Casimir inequalities for the spin-1 Heisenberg trimerized chain

Each cell n ∈ ℤ has spins aₙ, bₙ and cₙ of length 1 (ħ = 1), and

H = Σₙ [aₙ·bₙ + bₙ·cₙ + 2 cₙ·aₙ₊₁].

Bound the ground-state energy per cell, e, in exact rationals by adding angular momenta.

Bounds and percentage ranges are rounded outwards (lower ends down, upper ends up). The gap and percentages come from the printed bounds.

Averaged over n, let x = ⟨aₙ·bₙ + bₙ·cₙ⟩/2 and y = ⟨cₙ·aₙ₊₁⟩, so that e = 2x + 2y. A block here is two groups of spins, with one coupling inside each and one between them. The pairs in a group of total length A add up to [A(A + 1) − Σs(s + 1)]/2, and groups of lengths A ≥ B have a scalar product in [−B(A + 1), AB]. A block's lowest level, averaged over its images under the lattice's symmetries, is a linear inequality on the means, and a linear program combines these.

Single bonds give x ≥ −2 and y ≥ −2, so e ≥ −4 − 4 = −8.

Blocks of three spins:
- c₁·(b₁ + a₂) ≥ −1×(2 + 1), so x + y ≥ −3 (the last optimum had −4).
Then e = 2(x + y) ≥ −6. An optimal point is x = −3/2, y = −3/2. Such blocks of four, five or six gain nothing in x and y alone.

All two-group blocks of up to six among seven consecutive spins (ordered a₁, b₁, c₁, a₂, …), with 12 unknowns, stay at −6.

From above, take products of blocks in which two groups at full length are coupled to their least total spin. The projection theorem gives the moments, and a bond between blocks has their product. Periods of 1, 2 and 3 cells were searched.
- Single spins, repeated every two cells: point a₁, c₁, b₂ up and b₁, a₂, c₂ down. Then x = −1 and y = −1, so e ≤ −4.
- Pairs: nothing lower was found.
- Up to five spins, repeated every two cells: couple c₁ + b₂ (spin 2) with a₂ to total spin 1, pointing down, so that, for example, ⟨c₁·a₂⟩ = −3/2, ⟨cᶻ₁⟩ = −3/4 and ⟨aᶻ₂⟩ = 1/2; likewise c₂ + b₃ with a₃, pointing up. Then x = (−2×3/2 − 2×9/16)/4 = −33/32 and y = −3/2, so e ≤ −81/16 = −5.0625.

Numerically, locally translation-invariant density matrices on 7 spins certify e ≥ −5.746 (0.4 s for the best cluster tried), and a matrix-product state of bond dimension 32 certifies e ≤ −5.700 (0.9 s). The gap between the rational bounds −6 and −81/16 is 0.938, about 16% of |e| ≈ 5.700. By the numerical bounds, the rational lower bound's own error is 27 to 32% of that gap.

The matrix-product state has x = −1.272 and y = −1.578 (uncertified).

With coupling J on the y bonds, e = 2x + Jy. Other blocks then matter too:
- b₁·(a₁ + c₁) ≥ −1×(2 + 1), so x ≥ −3/2.

J | optimal x, y | e ≥
0 to 2 | −3/2, −3/2 | −3 − (3/2)J
2 to 4 | −1, −2 | −2 − 2J